Choosing moments to bound the energy of a seven-site cluster with 15 bonds in the Hubbard model

The seven sites have one orbital each, and the 15 bonds are 1–2–3–4–5, 1–4, 1–6, 1–7, 2–4, 2–5, 2–6, 2–7, 3–6, 3–7, 4–6 and 4–7. The Hamiltonian is H = −t Σ hᵢⱼ + U Σ nᵢ↑nᵢ↓, where hᵢⱼ = Σσ (c†ᵢσ cⱼσ + h.c.) hops along a bond. Here t = 1 and U = 3, so energies are in units of t.

E₀ is the lowest energy of this finite lattice model with eight electrons. Which of nine families of constraints raise a lower bound on it most?

Bounds are rounded outwards (lower ones down, upper ones up), and in the table of candidates, shares between 1.5% and 2% are rounded down. Unless stated otherwise, gaps and percentages come from the printed numbers.

The one-electron levels are −4.562, −0.438, 0 (twice), 1 and 2 (twice), so eight free electrons close a shell below a gap of 1.000, at a total of −10.00. With the interaction, the best determinant found, with Sᶻ = 1, gives E₀ ≤ −2.972, and a Lanczos vector of spin 1 over 1225 determinants gives E₀ ≤ −3.464. Their difference, 0.492, serves as the correlation energy.

A ground state makes the matrix ⟨A†B⟩ positive semidefinite for A, B in any list of operators, and has ⟨A†(Σnᵢ − 8)⟩ = 0, so the least ⟨H⟩ under these conditions is a lower bound. The first list has 1, cᵢσ, nᵢ, nᵢ↑nᵢ↓, cᵢ↑cᵢ↓, the spins Sᵢ and their adjoints. Averaging over spin rotations and the 16 permutations of the sites that preserve H leaves 45 unknown moments, and the bound is −6.096. No state has the optimal moments found. They make site 2 empty, single and double with probabilities p₀ = 0.000, p₁ = 1.000 and p₂ = 0.000, for which Cauchy–Schwarz limits √(⟨h₁₂⟩² + ⟨h₂₃⟩² + ⟨h₂₄⟩² + ⟨h₂₅⟩² + ⟨h₂₆⟩² + ⟨h₂₇⟩²) to √(8p₁)(√p₀ + √p₂) = 0.00, yet they have √(0.456² + 0.456² + 0.381² + 1.046² + 0.456² + 0.456²) = 1.44.

At site 1 the equations of motion are
  [c₁↑, H] = −c₂↑ − c₄↑ − c₆↑ − c₇↑ + 3n₁↓c₁↑,
  [n₁↓c₁↑, H] = 3n₁↓c₁↑ − (n₁↓c₂↑ − S⁻₁c₂↓ + c†₂↓c₁↑c₁↓) − (n₁↓c₄↑ − S⁻₁c₄↓ + c†₄↓c₁↑c₁↓) − (n₁↓c₆↑ − S⁻₁c₆↓ + c†₆↓c₁↑c₁↓) − (n₁↓c₇↑ − S⁻₁c₇↓ + c†₇↓c₁↑c₁↓).
They suggest some of these nine candidates, each taken together with adjoints, spin-rotated images and i ↔ j:
- Hubbard operators: nᵢ↓cᵢ↑ on the 7 sites
- hops: Σσ c†ᵢσ cⱼσ on the 15 bonds
- spin-flip hops: c†ᵢ↑cⱼ↓ on the 15 bonds
- spin-dressed electrons: Sᶻᵢcⱼ↑ + S⁻ᵢcⱼ↓ on the 15 bonds
- charge-dressed electrons: nᵢcⱼ↑ on the 15 bonds
- electron triples: cᵢ↑cᵢ↓cⱼ↑ on the 15 bonds
- assisted hops: Σσ (nᵢ,−σ − ½)c†ᵢσ cⱼσ on the 15 bonds
- distant charge dressings: nᵢcₖ↑ on the 6 pairs i, k two bonds apart
- two-site density matrices: ρ ⪰ 0 on the 15 bonds

Each round tries every candidate left. The table gives the share of the remaining gap that it closes, and the best is kept. A row ends when its family is kept. Nothing tried in round 6 reaches 2%, so we stop there. Figures for sets whose bounds aren't printed use unrounded values.

candidate | round 1 | round 2 | round 3 | round 4 | round 5 | round 6
Hubbard operators | 60%
hops | 12% | 0% | 4% | 0.1% | 0.1% | 0.1%
spin-flip hops | 0% | 0% | 0% | 3% | 1% | 1%
spin-dressed electrons | 0% | 50%
charge-dressed electrons | 23% | 15% | 21%
electron triples | 0% | 0% | 0.3% | 1% | 2%
assisted hops | 22% | 16% | 0% | <0.1% | 0% | 0%
distant charge dressings | 1% | 11% | 12% | 12%
two-site density matrices | 19% | 17% | 0.4% | 1% | 1.6% | 0.4%

round | added | moments | largest block | seconds for the kept set | E₀ ≥ | gap/correlation energy
1 | Hubbard operators | 60 | 6 | 0.04 | −4.508 | 212%
2 | spin-dressed electrons | 133 | 13 | 0.07 | −3.989 | 107%
3 | charge-dressed electrons | 225 | 19 | 0.1 | −3.879 | 84%
4 | distant charge dressings | 266 | 20 | 0.2 | −3.831 | 75%
5 | electron triples | 317 | 20 | 0.2 | −3.823 | 73%

The spin-dressed electrons work together with the Hubbard operators: they raise the bound by under 0.001 in round 1, but by 0.519 in round 2. Once the spin-dressed electrons are in, the gain from two-site density matrices falls from 0.173 to 0.002. Leaving one family out of the final set multiplies its gap by 2.5 (Hubbard operators), 1.75 (spin-dressed electrons), 1.28 (charge-dressed electrons), 1.14 (distant charge dressings) and 1.02 (electron triples).

Here are some uncertified moments of the optima found, beside the symmetry-averaged trial state's. Spin correlations are left out where the energy needn't fix them yet.

moment | round 1 | round 2 | round 5 | trial state
⟨n₁⟩ | 1.123 | 1.147 | 1.145 | 1.151
⟨n₂⟩ | 1.081 | 1.061 | 1.071 | 1.078
⟨n₅⟩ | 1.347 | 1.290 | 1.278 | 1.239
⟨n₁↑n₁↓⟩ | 0.174 | 0.207 | 0.204 | 0.229
⟨n₂↑n₂↓⟩ | 0.134 | 0.162 | 0.164 | 0.168
⟨n₅↑n₅↓⟩ | 0.384 | 0.336 | 0.325 | 0.292
⟨h₁₂⟩ | 0.446 | 0.436 | 0.419 | 0.411
⟨h₁₆⟩ | 0.726 | 0.707 | 0.699 | 0.687
⟨h₂₄⟩ | 0.143 | 0.218 | 0.188 | 0.157
⟨h₂₅⟩ | 0.968 | 0.957 | 0.947 | 0.956
⟨S₁·S₂⟩ | – | −0.010 | 0.022 | 0.027
⟨S₁·S₆⟩ | – | −0.105 | −0.124 | −0.074
⟨S₂·S₄⟩ | – | 0.129 | 0.127 | 0.133
⟨S₂·S₅⟩ | – | −0.191 | −0.214 | −0.222

With the multipliers checked in interval arithmetic, the families kept give −3.823 ≤ E₀ ≤ −3.464. For other values of U, here is the bracket with the first list and Hubbard operators, and the share of it that one more family closes.

U | −8 | −2 | 1 | 2 | 4 | 8 | 16
E₀ ≤ | −35.626 | −15.524 | −7.514 | −5.211 | −2.000 | 2.912 | 11.294
E₀ ≥ | −36.584 | −15.707 | −7.613 | −5.937 | −3.207 | 1.455 | 9.920
hops | 0% | 0% | 1% | 0% | 0.3% | 2% | 1%
spin-flip hops | 0% | 0.1% | 0% | 0% | 0% | 0% | 0%
spin-dressed electrons | 16% | 52% | 79% | 54% | 53% | 62% | 73%
charge-dressed electrons | 67% | 56% | 56% | 18% | 15% | 19% | 31%
electron triples | 0% | 0% | 0% | 0% | 0% | 6% | 23%
assisted hops | 23% | 22% | 6% | 18% | 15% | 21% | 37%
distant charge dressings | 12% | 54% | 54% | 14% | 9% | 7% | 6%
two-site density matrices | 24% | 20% | 6% | 19% | 16% | 20% | 39%